Positive operators on three qubits: is (A + B)² ≥ A²?

X, Y, Z are Pauli matrices, and a string is a product of them. Show that A and B are nonnegative, and decide whether (A + B)² ≥ A², as it would be for numbers.
  (a) A = 4 − 2X₂ + Z₁X₂ − Z₁X₃; B = 5 + 2Z₂ + 3Z₂Z₃
  (b) A = 7 + 3X₂ − 3Z₁X₂ + Z₁X₃; B = 2 + Z₂ + Z₂Z₃
  (c) A = 4 + X₂ + Z₁X₂ + 2Z₁X₃; B = 7 + 4Z₂ + 3Z₂Z₃
  (d) A = 5 − X₂ − Z₁X₂ − 3Z₁X₃; B = 3 − 2Z₂ − Z₂Z₃

Bounds are rounded outwards (lower ones down, upper ones up).

(a) A sum Σ aP of mutually anticommuting strings squares to Σ a², so it is at least −√(Σ a²). Splitting the terms into such groups,
  −2X₂ + Z₁X₂ − Z₁X₃ ≥ −4 (term by term)
and A ≥ 0. Likewise
  2Z₂ + 3Z₂Z₃ ≥ −5 (term by term)
and B ≥ 0. If A and B commuted, that would settle it. But AB − BA = 8iY₂ + 12iY₂Z₃ − 4iZ₁Y₂ − 6iZ₁Y₂Z₃ + 6iZ₁Z₂Y₃.

Anticommuting pairs drop out of the symmetric product: AB + BA = 40 − 20X₂ + 10Z₁X₂ − 4Z₁Z₂X₃ − 10Z₁X₃ + 16Z₂ + 24Z₂Z₃, and B² = 38 + 12Z₃ + 20Z₂ + 30Z₂Z₃. The question is whether M = (A + B)² − A² = AB + BA + B² = 78 + 2H is nonnegative, where H = −10X₂ + 5Z₁X₂ − 2Z₁Z₂X₃ − 5Z₁X₃ + 18Z₂ + 27Z₂Z₃ + 6Z₃.

Take the state (unnormalized, with Z = 1 on ↑):
  |↓↑↑⟩ − |↓↑↓⟩ + 6|↓↓↑⟩ − |↓↓↓⟩ on sites 1, 2 and 3, with ⟨X₂⟩ = ⟨Z₁X₃⟩ = 14/39, ⟨Z₂⟩ = ⟨Z₂Z₃⟩ = −35/39, ⟨Z₃⟩ = 35/39, ⟨Z₁X₂⟩ = −14/39, ⟨Z₁Z₂X₃⟩ = −10/39
This gives ⟨H⟩ = −10·(14/39) + 5·(−14/39) − 2·(−10/39) − 5·(14/39) + 18·(−35/39) + 27·(−35/39) + 6·(35/39) = −125/3 ≤ −41.6666. Then ⟨M⟩ = 78 + 2·(−125/3) = −16/3 ≤ −5.3333, so the inequality is false. M's least eigenvalue (uncertified) is about −5.677.

(b) Grouping the terms,
  3X₂ − 3Z₁X₂ + Z₁X₃ ≥ −7 (term by term)
and A ≥ 0. Likewise
  Z₂ + Z₂Z₃ ≥ −2 (term by term)
and B ≥ 0. But AB − BA = −6iY₂ − 6iY₂Z₃ + 6iZ₁Y₂ + 6iZ₁Y₂Z₃ − 2iZ₁Z₂Y₃.

Now AB + BA = 28 + 12X₂ − 12Z₁X₂ + 2Z₁Z₂X₃ + 4Z₁X₃ + 14Z₂ + 14Z₂Z₃, and B² = 6 + 2Z₃ + 4Z₂ + 4Z₂Z₃. The question is whether M = AB + BA + B² = 34 + 2H is nonnegative, where H = 6X₂ − 6Z₁X₂ + Z₁Z₂X₃ + 2Z₁X₃ + 9Z₂ + 9Z₂Z₃ + Z₃.

Take the state:
  2|↓↑↑⟩ + |↓↑↓⟩ − 6|↓↓↑⟩ − |↓↓↓⟩ on sites 1, 2 and 3, with ⟨X₂⟩ = −13/21, ⟨Z₂⟩ = ⟨Z₂Z₃⟩ = −16/21, ⟨Z₃⟩ = 19/21, ⟨Z₁X₂⟩ = 13/21, ⟨Z₁X₃⟩ = −8/21, ⟨Z₁Z₂X₃⟩ = 4/21
This gives ⟨H⟩ = 6·(−13/21) − 6·(13/21) + 4/21 + 2·(−8/21) + 9·(−16/21) + 9·(−16/21) + 19/21 = −437/21 ≤ −20.8095. Then ⟨M⟩ = 34 + 2·(−437/21) = −160/21 ≤ −7.6190, so the inequality is false. M's least eigenvalue is about −7.696.

(c) Grouping the terms,
  X₂ + Z₁X₂ + 2Z₁X₃ ≥ −4 (term by term)
and A ≥ 0. Likewise
  4Z₂ + 3Z₂Z₃ ≥ −7 (term by term)
and B ≥ 0. But AB − BA = −8iY₂ − 6iY₂Z₃ − 8iZ₁Y₂ − 6iZ₁Y₂Z₃ − 12iZ₁Z₂Y₃.

Now AB + BA = 56 + 14X₂ + 14Z₁X₂ + 16Z₁Z₂X₃ + 28Z₁X₃ + 32Z₂ + 24Z₂Z₃, and B² = 74 + 24Z₃ + 56Z₂ + 42Z₂Z₃. The question is whether M = AB + BA + B² = 130 + 2H is nonnegative, where H = 7X₂ + 7Z₁X₂ + 8Z₁Z₂X₃ + 14Z₁X₃ + 44Z₂ + 33Z₂Z₃ + 12Z₃.

Take the state:
  |↑↑↑⟩ − 7|↑↓↑⟩ + |↑↓↓⟩ on sites 1, 2 and 3, with ⟨X₂⟩ = ⟨Z₁X₂⟩ = ⟨Z₁X₃⟩ = −14/51, ⟨Z₂⟩ = −49/51, ⟨Z₃⟩ = 49/51, ⟨Z₂Z₃⟩ = −47/51, ⟨Z₁Z₂X₃⟩ = 14/51
This gives ⟨H⟩ = 7·(−14/51) + 7·(−14/51) + 8·(14/51) + 14·(−14/51) + 44·(−49/51) + 33·(−47/51) + 12·(49/51) = −1133/17 ≤ −66.6470. Then ⟨M⟩ = 130 + 2·(−1133/17) = −56/17 ≤ −3.2941, so the inequality is false. M's least eigenvalue is about −4.640.

(d) Grouping the terms,
  −X₂ − Z₁X₂ − 3Z₁X₃ ≥ −5 (term by term)
and A ≥ 0. Likewise
  −2Z₂ − Z₂Z₃ ≥ −3 (term by term)
and B ≥ 0. But AB − BA = −4iY₂ − 2iY₂Z₃ − 4iZ₁Y₂ − 2iZ₁Y₂Z₃ − 6iZ₁Z₂Y₃.

Now AB + BA = 30 − 6X₂ − 6Z₁X₂ + 12Z₁Z₂X₃ − 18Z₁X₃ − 20Z₂ − 10Z₂Z₃, and B² = 14 + 4Z₃ − 12Z₂ − 6Z₂Z₃. The question is whether M = AB + BA + B² = 44 + 2H is nonnegative, where H = −3X₂ − 3Z₁X₂ + 6Z₁Z₂X₃ − 9Z₁X₃ − 16Z₂ − 8Z₂Z₃ + 2Z₃.

Take the state:
  7|↑↑↑⟩ + 2|↑↑↓⟩ + |↑↓↑⟩ + |↑↓↓⟩ on sites 1, 2 and 3, with ⟨X₂⟩ = ⟨Z₁X₂⟩ = 18/55, ⟨Z₂⟩ = 51/55, ⟨Z₃⟩ = ⟨Z₂Z₃⟩ = 9/11, ⟨Z₁X₃⟩ = 6/11, ⟨Z₁Z₂X₃⟩ = 26/55
This gives ⟨H⟩ = −3·(18/55) − 3·(18/55) + 6·(26/55) − 9·(6/11) − 16·(51/55) − 8·(9/11) + 2·(9/11) = −1308/55 ≤ −23.7818. Then ⟨M⟩ = 44 + 2·(−1308/55) = −196/55 ≤ −3.5636, so the inequality is false. M's least eigenvalue is about −3.604.